A ladder of bounds on the lowest ¹Σ⁺, ³Σ⁺ and ³Π levels of NBe⁹⁺ at R = 0.6 bohr

Two electrons move in the continuum around fixed nuclei: N and Be are a distance R apart, where R = 0.6. In atomic units Ĥ = h₁ + h₂ + 1/r₁₂, with h = −∇²/2 − 7/r_N − 4/r_Be. Energies omit the nuclear repulsion, 28/0.6 ≈ 46.667. The point group is C∞v, of whose rotations about the z axis only multiples of 45° are used to sort the states. In each of the sectors ¹Σ⁺ (totally symmetric), ³Σ⁺ and ³Π (transforming like x), the levels are E₀ ≤ E₁ ≤ …, with each multiplet counted once. Enclose E₀.

Bounds are rounded outwards (lower ones and ρ down, upper ones up). Percentage gaps come from the printed numbers.

The simplest bound unites the centres. With the hydrogen-like g_A = −∇²/2 − 11/r_A, h = (7/11)g_N + (4/11)g_Be, so dropping the repulsion and filling each g's shells gives at least −121 for singlets (1s²) and −75.625 for triplets (1s 2s). The states of h below −2.9 are counted by the eigenvalues above 1 of its Birman–Schwinger kernel. Expanding that in 1300 Sturmians, with a bound on the rest, shows that eigenvalue number 31 is at most 0.967, so there are only 30: 10×σ + 6×π + 3×δ + φ. Gaussian orbitals |i⟩ approximate those, and 5×σ + 3×π + δ more allow for correlation. Bounds on their residuals prove h ≥ Σ eᵢ|i⟩⟨i| − 2.9(1 − P), where P projects on all 43. These are the main ones used below, with their radius about the centre of charge, their mean inverse distance from each kind of centre (which shows where they sit) and their e:

orbital | √⟨r²⟩ | ⟨1/r_N⟩ | ⟨1/r_Be⟩ | e
1σ | 0.317 | 6.88 | 1.78 | −31.349
2σ | 0.493 | 2.13 | 4.36 | −18.392
1π | 0.652 | 1.97 | 1.56 | −11.653
3σ | 0.875 | 1.91 | 1.08 | −10.074
4σ | 0.83 | 1.65 | 1.77 | −7.960
5σ | 1.2 | 1.07 | 1.43 | −7.219
2π | 1.0 | 1.24 | 1.30 | −6.918
3π | 1.4 | 0.97 | 0.85 | −5.655
4π | 1.7 | 0.72 | 0.73 | −3.873

¹Σ⁺ has 15·16/2 (σ⊗σ) + 9·10/2 (π⊗π) + 4·5/2 (δ⊗δ) + 1·2/2 (φ⊗φ) = 176 configurations. ³Σ⁺ has 15·14/2 (σ⊗σ) + 9·8/2 (π⊗π) + 4·3/2 (δ⊗δ) = 147 configurations. ³Π has 15·9 (σ⊗π) + 9·4 (π⊗δ) + 4·1 (δ⊗φ) = 175 configurations. Without repulsion a configuration has its bare energy, the sum of its e. A state with an electron outside P is only known to lie above −31.349 − 2.9 = −34.249, a ceiling on every bound from these orbitals. Bazley's projection restores part of the repulsion: by Cauchy–Schwarz, 1/r₁₂ is at least the operator that is (Q r₁₂ Q)⁻¹ on a set Q of configurations and 0 elsewhere, so that replacement lowers every level.

Alone in Q, a configuration is lifted by 1/⟨r₁₂⟩, which is less than its true ⟨1/r₁₂⟩, while the others stay at their bare energies. The lowest few are:

sector | configuration | bare | ⟨r₁₂⟩ | bare + 1/⟨r₁₂⟩ | ⟨1/r₁₂⟩
¹Σ⁺ | (1σ)² | −31.349 − 31.349 = −62.698 | 0.3204 | −59.58 | 4.29
¹Σ⁺ | 1σ 2σ | −31.349 − 18.392 = −49.741 | 0.6029 | −48.08 | 2.20
¹Σ⁺ | 1σ 3σ | −31.349 − 10.074 = −41.423 | 0.7687 | −40.12 | 1.82
¹Σ⁺ | 1σ 4σ | −31.349 − 7.960 = −39.309 | 0.8314 | −38.11 | 1.66
³Σ⁺ | 1σ 2σ | −31.349 − 18.392 = −49.741 | 0.6612 | −48.23 | 1.71
³Σ⁺ | 1σ 3σ | −31.349 − 10.074 = −41.423 | 0.7895 | −40.16 | 1.50
³Σ⁺ | 1σ 4σ | −31.349 − 7.960 = −39.309 | 0.8480 | −38.13 | 1.46
³Σ⁺ | 1σ 5σ | −31.349 − 7.219 = −38.568 | 1.211 | −37.74 | 0.981
³Π | 1σ 1π | −31.349 − 11.653 = −43.002 | 0.6791 | −41.53 | 1.75
³Π | 1σ 2π | −31.349 − 6.918 = −38.267 | 1.005 | −37.27 | 1.20
³Π | 1σ 3π | −31.349 − 5.655 = −37.004 | 1.369 | −36.27 | 0.918
³Π | 1σ 4π | −31.349 − 3.873 = −35.222 | 1.622 | −34.61 | 0.714

With Q made of all configurations of the lowest orbitals (14 s in all), each sector's first two levels are bounded as follows:

orbitals | size of Q in ¹Σ⁺ | E₀ ≥ | E₁ ≥ | size of Q in ³Σ⁺ | E₀ ≥ | E₁ ≥ | size of Q in ³Π | E₀ ≥ | E₁ ≥
1 | 1 | −59.578 | −49.741 | 0 | −49.741 | −41.423 | 0 | −43.002 | −38.267
2 | 3 | −59.488 | −47.994 | 1 | −48.229 | −41.423 | 0 | −43.002 | −38.267
4 | 4 | −59.476 | −47.992 | 1 | −48.229 | −41.423 | 2 | −41.528 | −38.267
5 | 7 | −59.409 | −47.983 | 3 | −48.213 | −40.149 | 3 | −41.516 | −38.267
7 | 16 | −59.383 | −47.912 | 10 | −48.173 | −40.138 | 5 | −41.515 | −38.267
13 | 22 | −59.376 | −47.909 | 13 | −48.171 | −40.134 | 18 | −41.452 | −37.251
17 | 52 | −59.349 | −47.886 | 39 | −48.156 | −40.090 | 30 | −41.450 | −37.250
30 | 83 | −59.339 | −47.884 | 63 | −48.154 | −40.077 | 81 | −41.431 | −37.207
36 | 121 | −59.279 | −47.784 | 97 | −48.111 | −40.067 | 123 | −41.387 | −37.149
43 | 176 | −58.914 | −47.683 | 147 | −48.065 | −39.984 | 175 | −41.326 | −37.138

For a normalized ψ of K symmetrized correlated Gaussians, λ = ⟨Ĥ⟩ is an upper bound and r = (Ĥ − λ)ψ is the residual. If λ < ρ ≤ E₁, then (Ĥ − E₀)(Ĥ − ρ) ≥ 0, which gives Temple's E₀ ≥ λ − ‖r‖²/(ρ − λ). Even with half its kinetic energy, h is certified to stay above −59. So with T the electrons' kinetic energy and any s > 0, Ĥ + c ≥ (T + s)/2 for c = 118 + s/2. Dividing the product by Ĥ + c discounts the residual's short wavelengths, and gives the weighted bound E₀ ≥ λ − μ(ρ + c)/(ρ − λ) for a certified μ ≥ 2⟨r|(T + s)⁻¹|r⟩. Both norms are rounded up far enough to cover the rounding of λ.

¹Σ⁺ has ρ = −47.69, s = 20 and c = 128:

K | λ | ‖r‖² | μ | Temple's bound | weighted bound | seconds
2 | −57.333 | 1180 | 2.46 | −179.8 | −77.821 | 0.05
4 | −58.137 | 808 | 0.767 | −135.5 | −64.034 | 0.09
8 | −58.482 | 394 | 0.189 | −95.0 | −59.889 | 0.2
16 | −58.553 | 238 | 0.0380 | −80.5 | −58.834 | 0.4
32 | −58.5666 | 94.5 | 0.00409 | −67.26 | −58.5968 | 1
64 | −58.56801 | 34.4 | 0.000304 | −61.74 | −58.57026 | 2.4
128 | −58.568113 | 13.6 | 2.02×10⁻⁵ | −59.82 | −58.568263 | 7.0

In the last row ρ − λ = 10.878113, so the weighted bound subtracts 2.02×10⁻⁵·80.31/10.878113 ≤ 0.000150.

³Σ⁺ has ρ = −39.99, s = 20 and c = 128:

K | λ | ‖r‖² | μ | Temple's bound | weighted bound | seconds
4 | −47.471 | 594 | 0.930 | −126.9 | −58.412 | 0.08
8 | −47.863 | 390 | 0.318 | −97.4 | −51.418 | 0.2
16 | −48.002 | 231 | 0.0768 | −76.9 | −48.846 | 0.4
32 | −48.033 | 110 | 0.00980 | −61.8 | −48.141 | 0.9
64 | −48.03719 | 36.8 | 0.000783 | −52.62 | −48.04576 | 2.4
128 | −48.037474 | 14.0 | 5.49×10⁻⁵ | −49.78 | −48.038075 | 6.9
256 | −48.037490 | 7.25 | 1.23×10⁻⁵ | −48.939 | −48.037625 | 24

In the last row ρ − λ = 8.047490, so the weighted bound subtracts 1.23×10⁻⁵·88.01/8.047490 ≤ 0.000135.

³Π has ρ = −37.14, s = 50 and c = 143 (its Gaussians also reach ³Φ, which Bazley's bound puts above −34.422):

K | λ | ‖r‖² | μ | Temple's bound | weighted bound | seconds
4 | −40.924 | 480 | 0.508 | −167.8 | −55.136 | 0.1
8 | −41.199 | 297 | 0.162 | −114.4 | −45.425 | 0.3
16 | −41.278 | 162 | 0.0329 | −80.5 | −42.120 | 0.6
32 | −41.294 | 61.7 | 0.00480 | −56.2 | −41.417 | 1.5
64 | −41.2962 | 31.2 | 0.000702 | −48.81 | −41.3141 | 3.6
128 | −41.29649 | 14.9 | 0.000139 | −44.89 | −41.30004 | 10
256 | −41.296543 | 13.0 | 3.60×10⁻⁵ | −44.43 | −41.297460 | 35

In the last row ρ − λ = 4.156543, so the weighted bound subtracts 3.60×10⁻⁵·105.86/4.156543 ≤ 0.000917.

Here are the lower bounds together. In brackets is each one's gap to the best upper bound, relative to the ionization energy (the ion's ground energy, from a separate trial function, less this level's upper bound: −31.342 + 58.568 = 27.226 for ¹Σ⁺, −31.342 + 48.037 = 16.695 for ³Σ⁺, −31.342 + 41.296 = 9.954 for ³Π).

method | ¹Σ⁺ | ³Σ⁺ | ³Π
united centres | −121 (229%) | −75.625 (165%) | −75.625 (345%)
bare | −62.698 (15%) | −49.741 (10%) | −43.002 (17%)
Bazley, one configuration | −59.578 (3.7%) | −48.229 (1.1%) | −41.530 (2.3%)
Bazley, 43 orbitals | −58.914 (1.3%) | −48.065 (0.16%) | −41.326 (0.30%)
Temple | −59.82 (4.6%) | −48.939 (5.4%) | −44.43 (31%)
weighted | −58.568263 (0.00055%) | −48.037625 (0.00081%) | −41.297460 (0.0092%)
E₀ ∈ | [−58.568263, −58.568113] | [−48.037625, −48.037490] | [−41.297460, −41.296543]

³Σ⁺ − ¹Σ⁺ is in [10.530488, 10.530773], and the first row whose bound on ³Σ⁺ proves that order is "bare". ³Π − ¹Σ⁺ is in [17.270653, 17.271720], and the first row whose bound on ³Π proves that order is "bare". Adding at least 46.666 for the centres puts ¹Σ⁺ above −11.903, at least 32.819 above separated ground-state N⁵⁺ + Be⁴⁺ (at most −(7 − 5/16)² ≤ −44.722, by a screened 1s² trial function). Adding at least 46.666 for the centres puts ³Σ⁺ above −1.372, at least 31.128 above separated ground-state N⁶⁺ + Be³⁺ (−49/2 − 8 = −32.5). The lowest triplet is ³Σ⁺, as the same methods give ³Π ≥ −41.297460, ³Δ ≥ −36.486, ³Φ ≥ −34.422 and at least −34.249 in every other sector. The last trial functions have these means, which are not bounds (Σ runs over the electrons, and equivalent centres are averaged):

state | kinetic energy | r₁₂ | 1/r₁₂ | Σ1/r_N | Σ1/r_Be
¹Σ⁺ | 43.559 | 0.347 | 3.944 | 13.063 | 3.657
³Σ⁺ | 37.359 | 0.676 | 1.669 | 8.939 | 6.123
³Π | 31.019 | 0.721 | 1.646 | 8.668 | 3.321